The 4fδ level of NeN¹⁶⁺ at R = 0.5 bohr

An electron in ℝ³ has H = −½Δ − 10/r_A − 7/r_B in atomic units, with A and B fixed 0.5 apart. In ξ = (r_A+r_B)/0.5 and η = (r_B−r_A)/0.5, 4fδ has axial angular momentum m = 2, no node in ξ and one node in η. We enclose the 4fδ eigenvalue E.

Bounds are rounded outwards (lower ones down, upper ones up). Gaps and percentages come from the printed numbers, unless stated otherwise.

At R = 0 the level is the 4f state of charge 17, at −289/32. 3dδ and 4fδ never cross, so at large R they end at −50/9 (n = 3 on A) and −25/8 (n = 4 on A), 4fδ with parabolic numbers n₁ = 0, n₂ = 1. The united-atom series −289/32 estimates −9.031, without proof.

With E = −8p², 2r_Ar_B(H−E) splits into
X = −∂(ξ²−1)∂ + 4/(ξ²−1) + p²(ξ²−1) − 8.5ξ on ξ > 1 and Y = −∂(1−η²)∂ + 4/(1−η²) + p²(1−η²) − 1.5η on |η| < 1.
Let α be X's lowest eigenvalue, and β Y's second. Both grow with p, and they cancel at the p of 4fδ. So any p and λ with α ≥ λ ≥ −β prove E ≥ −8p², and the reverse inequalities prove the reverse.

For a lower bound take p = 1.065 and λ = −12.7, and put ν = 8.5/2p = 850/213 and x = 2.13(ξ−1). Expand in Laguerre functions, f = x e^(−x/2) Σ cₖLₖ⁽²⁾(x), whose squared norms go as the binomials C(k+2,2). X is the diagonal 4.26(k+3/2) − ν(ν−1) − 8.5, plus D†D with D = x d/dx + x/2 − 637/213, minus 4.26/(x+4.26). D†D is a sum of squares that link neighbouring k. The last term is −1 plus more squares, since f²x/(x+4.26) is the minimum of (f−d)² + xd²/4.26 over a second series d with coefficients dₖ. Dropping the squares that reach k ≥ 3 can only lower X + 12.7. It leaves a diagonal tail ≥ 10.4 and this form, exact in the proof and rounded here:
−2.344c₀² + 5.747c₁² + 37.05c₂² + (1.991c₀ + 3c₁)² + 3(0.9906c₁ + 4c₂)² + (c₀ − d₀)² + 3(c₁ − d₁)² + 6(c₂ − d₂)² + 0.7042(d₀ − d₁)² + 2.817(d₁ − d₂)².
Gaussian elimination, here and below on the exact form, gives the pivots 1.70 (d₀), 2.03 (c₀), 6.15 (d₁), 2.62 (c₁), 7.27 (d₂), 36.3 (c₂). Each negative one counts an eigenvalue under λ, and with no negative pivot, α ≥ −12.7.

On series Σ (2l+1)uₗPₗ⁽²⁾(η) of associated Legendre functions, Y − 12.7 has the form Σ C(l+2,4)[(2l+1)(l²+l−14.2)uₗ² + 1.5(l+3)(uₗ−uₗ₊₁)² + 1.134225(l+3)(l+4)(uₗ−uₗ₊₂)²/(2l+3)]. Dropping the squares that reach l ≥ 7 leaves a tail ≥ 41.8 and this symmetric 5×5 band matrix:
l | diagonal | to l+1 | to l+2 | pivot
2 | −28.64 | −7.5 | −4.861 | −28.6
3 | 1.965 | −45 | −26.47 | 3.93
4 | 1077 | −157.5 | −86.61 | 591
5 | 6687 | −420 | – | 6163
6 | 25805 | – | – | 25754
With one negative pivot, β ≥ 12.7 and E ≥ −8(1.065)² ≥ −9.08.

For an upper bound keep every square, but set the coefficients with k ≥ 3 or l ≥ 7 to zero, which can only raise α and β. At p = 1.055, λ = −12.8 and ν = 850/211, X + 12.8 gives
−2.570c₀² + 4.950c₁² + 35.22c₂² + (2.028c₀ + 3c₁)² + 3(1.028c₁ + 4c₂)² + 6(0.02844c₂)² + (c₀ − d₀)² + 3(c₁ − d₁)² + 6(c₂ − d₂)² + 0.7109(d₀ − d₁)² + 2.844(d₁ − d₂)² + 7.109d₂²,
which is about −10 at (d₀, c₀, d₁, c₁, d₂, c₂) = (7, 14, −1, −5, 0, 1), so α < −12.8. Y − 12.8 gives Σ C(l+2,4)[(2l+1)(l²+l−14.3)uₗ² + 1.5(l+3)(uₗ−uₗ₊₁)² + 1.113025(l+3)(l+4)(uₗ−uₗ₊₂)²/(2l+3)]:
l | diagonal | to l+1 | to l+2 | pivot
2 | −29.23 | −7.5 | −4.770 | −29.2
3 | −2.029 | −45 | −25.97 | −0.105
4 | 1062 | −157.5 | −84.99 | 19310
5 | 6864 | −420 | – | 7392
6 | 27124 | – | – | 27105
With 2 negative pivots, β < 12.8 and E < −8.90.

Keeping N Laguerre and L Legendre terms, and tuning p, gives these bounds on E. The spreads are the distances between the two bounds on α, and on β, at the true p.
N | L | α spread | β spread | lower | upper | gap/(−E) | time
0 | 0 | – | – | −12.2 | none | – | 6 ms
2 | 3 | 0.3 | 0.7 | −9.56 | −8.90 | 7.3% | 6 ms
3 | 5 | 1×10⁻⁶ | 0.0001 | −8.985525 | −8.985436 | 0.00099% | 7 ms
3 | 7 | 1×10⁻⁶ | 6×10⁻⁹ | −8.98543751 | −8.98543684 | 7.5×10⁻⁶% | 9 ms
The first row, with no squares, solves 6p + 4.25/p − 18.0625/p² = −1. With long cuts but one whole group of squares omitted, the bound is −10.2 without D†D (14% too low), −9.98 without 1.5(1−η) (11% too low), −9.49 without p²(1−η²) (5.6% too low) and −9.31 without the differences of the dₖ (3.6% too low). The estimate −9.031 was 0.51% too low.

Uncertified, the eigenfunctions of X and Y for 4fδ have ⟨ξ⟩ = 3.503, ⟨ξ²⟩ = 13.71, ⟨η⟩ = −0.003 and ⟨η²⟩ = 0.336. So ⟨1/r_A⟩ = 4(3.503 − 0.003)/(13.71 − 0.336) = 1.05, ⟨1/r_B⟩ = 4(3.503 + 0.003)/(13.71 − 0.336) = 1.05. Their unrounded values give ⟨−½Δ⟩ = 8.83 and, by the virial theorem, dE/dR = 0.32.

Going through the components of 4f, cuts that reach a gap of 0.01% before rounding give:
level | ξ, η nodes | p | N | L | E
4fσ | 0, 3 | 1.1 | 4 | 7 | [−9.6345, −9.6342]
4fπ | 0, 2 | 1.1 | 4 | 6 | [−9.4055, −9.4052]
4fδ | 0, 1 | 1.1 | 3 | 5 | [−8.9856, −8.9854]
4fφ | 0, 0 | 1.0 | 3 | 4 | [−8.5250, −8.5247]
This proves 4fσ < 4fπ < 4fδ < 4fφ.